The occupation of π₁₂ in the pentacene radical cation from density matrices under an energy cap

The pentacene radical cation, C₂₂H₁₄⁺, has the SMILES c1ccc2cc3cc4cc5ccccc5cc4cc3cc2c1 when neutral, whose order numbers its heavy atoms. It is held planar, with these (y, z) in Å and their images under y → −y and z → −z: C1 (0.71, 6.12), C3 (−1.41, 4.93), C4 (−0.72, 3.68), C5 (−1.41, 2.46), C6 (−0.73, 1.23), C7 (−1.41, 0). Hydrogens lie on the outer bisectors, with C–H = 1.09 Å. Ĥ is the Coulomb Hamiltonian of 11 of its 21 valence π electrons (134 electrons in all are frozen) in 8 orbitals: π₆² π₇² π₈² π₉² π₁₀² π₁₁¹ of Hartree–Fock (ROHF) in 6-31G, and the lowest 2 of the 11 virtual π combinations closest to the STO-3G space. Its rounded integrals define a finite-basis problem, not the continuum one. Energies are in mEh, with totals counted from E(ROHF) = −840.777 Eh. The spin-averaged Fock levels are π₆ −516, π₇ −486, π₈ −463, π₉ −436, π₁₀ −403, π₁₁ −265 (17% each on C18 and C7), π₁₂ −54 (15% each on C18 and C7) and π₁₃ 36. Percentages are uncertified weights of orbitals on atoms and, below, of vectors in excitations i → a of the ROHF determinant (only the largest are listed).

ψ is the lowest of 252 ²B₁g states (in D₂h), and A is the occupation of π₁₂, the number of electrons in that orbital. Operators are projected on these states. Enclose ⟨A⟩ in ψ by semidefinite programs over the 316 elements of the spin-averaged one- and two-electron density matrices, given the electron number N, the spin S and an upper bound U on the energy. Only the mean of S² is imposed, which is weaker than working in the state of largest S_z. Bounds are rounded outwards. Widths are taken from the printed bounds; other table entries, intermediate steps and diagnostics use unrounded values.

The one-electron matrix of A has the rounded eigenvalues 0 (×7), 1. Filling the unrounded ones from either end with 6 up spins and 5 down spins gives A₋ = 0 ≤ A ≤ A₊ = 2. Every state has ⟨O†O⟩ ≥ 0 for O ~ aa (D), a†a† (Q) and a†a (G), and ⟨O†O + OO†⟩ ≥ 0 for aaa (T1) and a†aa (T2). For O ~ a†a that keep its spin and spatial symmetry, the eigenstate ψ also obeys 4 Brillouin equations ⟨[Ĥ, O]⟩ = 0 (B) and, being the lowest, stability, ⟨[O†, [Ĥ, O]]⟩ ≥ 0 (St). So ⟨A⟩ lies between the extremes of A over all density matrices that pass these tests and have ⟨Ĥ⟩ ≤ U; no gap is needed. With U = −18.92, from full CI, verified dual solutions give these intervals, whose widths are in units of 0.0397, the distance from ROHF's 0 to the uncertified true 0.0397:
conditions | largest block | seconds | energy ≥ | ⟨A⟩ | width
D and occupations ≤ 2 | 12 | 0.18 | −3271 | [A₋, A₊] | 50
DQ | 12 | 0.25 | −88 | [0.00, 1.16] | 29
DQG | 16 | 0.47 | −27.3 | [0.00, 0.19] | 4.8
DQG + B | 16 | 0.49 | −27.3 | [0.00, 0.19] | 4.8
DQG + T1 + T2 | 128 | 14 | −20.9 | [0.018, 0.096] | 2.0
DQG + T1 + T2 + B | 128 | 17 | −20.9 | [0.018, 0.096] | 2.0

B removes under 3% of the DQG width. It cannot raise the energy bound, since the relaxed set is closed under orbital rotations. T1 and T2 take the distance from that bound to U from 8.38 to 1.98, for which a square-root law predicts a width of 0.19×√(1.98/8.38) ≈ 0.092; it is 0.078. Keeping occupations between 0 and 2, DQG + B gives [0.00, 0.27] without D, [A₋, 0.40] without Q and [0.00, 1.16] without G.

On states of this N and S, with the squares O†O sorted by O's spin, the DQG certificates read, with rounded multipliers, A − 0.00 ⪰ 0.00142(U − Ĥ) + squares, whose mean in ψ includes 48% from triplet G, 41% from singlet G and 6.6% from singlet Q; and 0.19 − A ⪰ 0.0101(U − Ĥ) + squares, whose mean in ψ includes 47% from singlet G, 20% from triplet G and 15% from singlet Q. DQG's extreme one-electron density matrices (uncertified) differ most in:
element | of A | at the minimum | in ψ | at the maximum
π₁₂ | 1 | 0.008 | 0.040 | 0.190
π₁₀ | 0 | 1.991 | 1.980 | 1.915
π₉ | 0 | 1.992 | 1.986 | 1.951
π₇–π₁₂ | 0 | 0.007 | 0.033 | 0.047
The minimum has |⟨[Ĥ, O]⟩| = 9.9 for the rotation of π₇ into π₁₂, and a violated doublet T2 condition, led by a†(π₁₃) a(π₁₂) a(π₁₁). The maximum has |⟨[Ĥ, O]⟩| = 9.3 for the rotation of π₇ into π₁₂, and a violated doublet T2 condition, led by a†(π₁₂) a(π₁₁) a(π₁₂).

Looser caps give these intervals, beside the extremes over genuine states under the same cap:
cap U | all ²B₁g states (uncertified) | DQG | DQG + B | DQG + B + St
none | – | [A₋, A₊] | [A₋, A₊] | [A₋, A₊]
0 (ROHF) | [0.00, 0.21] | [A₋, 0.36] | [A₋, 0.36] | [A₋, 0.36]
−18.4 (CISD) | [0.025, 0.058] | [0.00, 0.20] | [0.00, 0.20] | [0.00, 0.20]
−18.92 (full CI) | [0.0380, 0.0414] | [0.00, 0.19] | [0.00, 0.19] | [0.00, 0.19]